Free energy of the Potts lattice gas on the deltoidal trihexagonal lattice

The infinite deltoidal trihexagonal lattice has sites A to F in each cell (x,y). The bonds are A–B, A–C, A–F(0,−1), B–D(−1,0), B–E, B–E(0,−1), C–D, C–E, C–E(1,−1), D–F, E–F, E–F(−1,0) and their translates, where a bare letter means cell 0. Each site is empty (0, with n = 0) or holds a particle a, b or c (n = 1). sᵢⱼ is 1 for two particles of the same species and otherwise 0. The Boltzmann weight has a factor (1/3)^sᵢⱼ for each bond. Z sums these weights on a box of N sites with free boundaries. Bound p = lim (ln Z)/N, which is −βf per site.

Bounds are rounded outwards (lower ones down, upper ones up). Gaps and percentages come from the printed numbers.

Give the states 0, a, b, c independent probabilities (3/8, 5/24, 5/24, 5/24) on A and D; (3/7, 4/21, 4/21, 4/21) on B, C and F; (7/13, 2/13, 2/13, 2/13) on E. By Gibbs–Bogoliubov, p is at least any state's entropy plus its mean log weight, here 1.30428 + 0.20696 ln(1/3), so p ≥ 1.0769.

Order the sites by y, then x, then letter, and write the weight as a product of one factor W per site, which depends on that site and on a few earlier ones, its shield. Summing over the last site turns its W into a number R(shield), and so on backwards, so each site multiplies Z by between min R and max R. Moving a positive factor from some sites in one W to their translates in another leaves p unchanged, and can make R more even. Each site is numbered 0, and its shield 1, 2, … is the first k of its list, but always includes those before the semicolon, with which it interacts.
A: F(0,−1); E(1,−1), D(−1,0), E(0,−1), F(−1,0), F(1,−1)
B: A, D(−1,0), E(0,−1); F(−1,0), E(1,−1), E(−1,0)
C: A, E(1,−1); F(−1,0), B, F(1,−1), E(2,−1)
D: C; E(1,−1), F(−1,0), B, F(1,−1), E(2,−1)
E: C, B, F(−1,0); D, E(−1,0), E(2,−1)
F: E, D; E(2,−1), E(1,−1), F(1,−1), E(3,−1)
Shield states are listed up to permuting the species.

With nothing moved, only the sites that interact with site 0 matter.
A: W = (1/3)^s₀₁, so R(0) = 4, R(a) = 3 + 1/3 = 10/3.
B: W = (1/3)^(s₀₁ + s₀₂ + s₀₃), so R(000) = 4, R(00a) = R(0a0) = R(a00) = 10/3, R(0aa) = R(a0a) = R(aa0) = 28/9, R(0ab) = R(a0b) = R(ab0) = 8/3, R(aaa) = 82/27, R(aab) = R(aba) = R(abb) = 22/9, R(abc) = 1 + 3×1/3 = 2.
C: W = (1/3)^(s₀₁ + s₀₂), so R(00) = 4, R(0a) = R(a0) = 3 + 1/3 = 10/3, R(aa) = 3 + 1/9 = 28/9, R(ab) = 2 + 2×1/3 = 8/3.
D: W = (1/3)^s₀₁, so R(0) = 4, R(a) = 3 + 1/3 = 10/3.
E: W = (1/3)^(s₀₁ + s₀₂ + s₀₃), so R(000) = 4, R(00a) = R(0a0) = R(a00) = 10/3, R(0aa) = R(a0a) = R(aa0) = 28/9, R(0ab) = R(a0b) = R(ab0) = 8/3, R(aaa) = 82/27, R(aab) = R(aba) = R(abb) = 22/9, R(abc) = 1 + 3×1/3 = 2.
F: W = (1/3)^(s₀₁ + s₀₂), so R(00) = 4, R(0a) = R(a0) = 3 + 1/3 = 10/3, R(aa) = 3 + 1/9 = 28/9, R(ab) = 2 + 2×1/3 = 8/3.
Hence 10/3 × 2 × 8/3 × 10/3 × 2 × 8/3 ≤ e^(6p) ≤ 4 × 4 × 4 × 4 × 4 × 4, and 0.959 ≤ p ≤ 1.387.

At k = 1, move factors from 1 of A to 0 of F; 1 of B to 0 of A; 3 of B to 0 of E; 1 of C to 0 of A; 2 of C to 0 of E; 1 of D to 0 of C; 2 of E to 0 of B; 2 of F to 0 of D and 1 of F to 0 of E.
A: W = (1/3)^s₀₁ · (6/5)^n₁ · (8/9)^n₀ · (9/10)^n₀, so R(0) = 1 + 3×4/5 = 17/5, R(a) = 6/5 + 8/25 + 2×24/25 = 86/25.
B: W = (1/3)^(s₀₁ + s₀₂ + s₀₃) · (9/8)^n₁ · (4/3)^n₃ · (4/5)^n₀, so R(000) = 17/5, R(00a) = 172/45, R(0a0) = 43/15, R(0aa) = 484/135, R(0ab) = 28/9, R(a00) = 129/40, R(a0a) = 3/2 + 2/15 + 2×6/5 = 121/30, R(a0b) = 7/2, R(aa0) = 121/40, R(aaa) = 71/18, R(aab) = R(aba) = R(abb) = 97/30, R(ab0) = 9/8 + 2×3/10 + 9/10 = 21/8, R(abc) = 27/10.
C: W = (1/3)^(s₀₁ + s₀₂) · (10/9)^n₁ · (5/4)^n₂ · (5/6)^n₀, so R(00) = 1 + 3×5/6 = 7/2, R(0a) = 5/4 + 25/72 + 2×25/24 = 265/72, R(a0) = 10/9 + 25/81 + 2×25/27 = 265/81, R(aa) = 25/18 + 125/972 + 2×125/108 = 3725/972, R(ab) = 25/18 + 2×125/324 + 125/108 = 1075/324.
D: W = (1/3)^s₀₁ · (6/5)^n₁ · (12/13)^n₀, so R(0) = 1 + 3×12/13 = 49/13, R(a) = 6/5 + 24/65 + 2×72/65 = 246/65.
E: W = (1/3)^(s₀₁ + s₀₂ + s₀₃) · (3/4)^n₀ · (4/5)^(2n₀ − n₂), so R(000) = 61/25, R(00a) = R(a00) = 53/25, R(0a0) = 5/4 + 1/5 + 2×3/5 = 53/20, R(0aa) = R(aa0) = 151/60, R(0ab) = R(ab0) = 9/4, R(a0a) = 151/75, R(a0b) = 1 + 2×4/25 + 12/25 = 9/5, R(aaa) = 89/36, R(aab) = R(aba) = R(abb) = 127/60, R(abc) = 37/20.
F: W = (1/3)^(s₀₁ + s₀₂) · (5/6)^n₀ · (13/12)^n₂ · (5/4)^n₁, so R(00) = 1 + 3×0.8333 ≈ 3.500, R(0a) = 1.083 + 0.301 + 2×0.903 = 3.190, R(a0) = 1.250 + 0.347 + 2×1.042 = 3.681, R(aa) = 1.354167 + 0.125386 + 2×1.128472 ≈ 3.736, R(ab) = 1.3542 + 2×0.3762 + 1.1285 ≈ 3.235.
Hence, rounding outwards, 17/5 × 21/8 × 265/81 × 49/13 × 9/5 × 3.189 ≤ e^(6p) ≤ 86/25 × 121/30 × 3725/972 × 246/65 × 53/20 × 3.737, and 1.074 ≤ p ≤ 1.267.

Next, arbitrary moved factors are optimized for each side separately, the lower one by a local search. The upper bound is then the Markov entropy decomposition, which replaces the entropy per site by that of a site given its shield. Gaps are relative to Δ = p − 0.9743, the gain over uniformly random states, which is 0.186 at the midpoint of the best bounds.
k | shield states | p ≥ | p ≤ | gap/Δ | time
1 | 44 | 1.125 | 1.226 | 54% | 0.2 s
2 | 50 | 1.134 | 1.202 | 37% | 0.2 s
3 | 90 | 1.140 | 1.190 | 27% | 0.2 s
4 | 306 | 1.153 | 1.164 | 5.9% | 0.4 s
5 | 1,122 | 1.1592 | 1.1612 | 1.1% | 3 s
6 | 4,290 | 1.15972 | 1.16043 | 0.38% | 28 s

The Bethe approximation, 1.1584, lies 0.71% of Δ below the best lower bound. At k = 4, the upper bound is 1.387 with nothing moved, 1.226 with one-site factors, 1.167 with pairs and 1.164 with triples, as with all factors.

The local distribution that attains the k = 6 upper bound has, uncertified, ⟨sᵢⱼ⟩ = 0.049 and ⟨nᵢ⟩ = 0.620, against 0.103 and 0.571 in the product state. With an added weight w^(nᵢ) for each site, the bounds on p are these.
w | product state ≥ | k = 4 ≥ | k = 4 ≤
4/5 | 0.954 | 1.0214 | 1.0295
7/8 | 1.002 | 1.0733 | 1.0823
10/11 | 1.023 | 1.0959 | 1.1053
1 | 1.076 | 1.153 | 1.164
11/10 | 1.131 | 1.212 | 1.225
8/7 | 1.154 | 1.236 | 1.249
5/4 | 1.208 | 1.294 | 1.308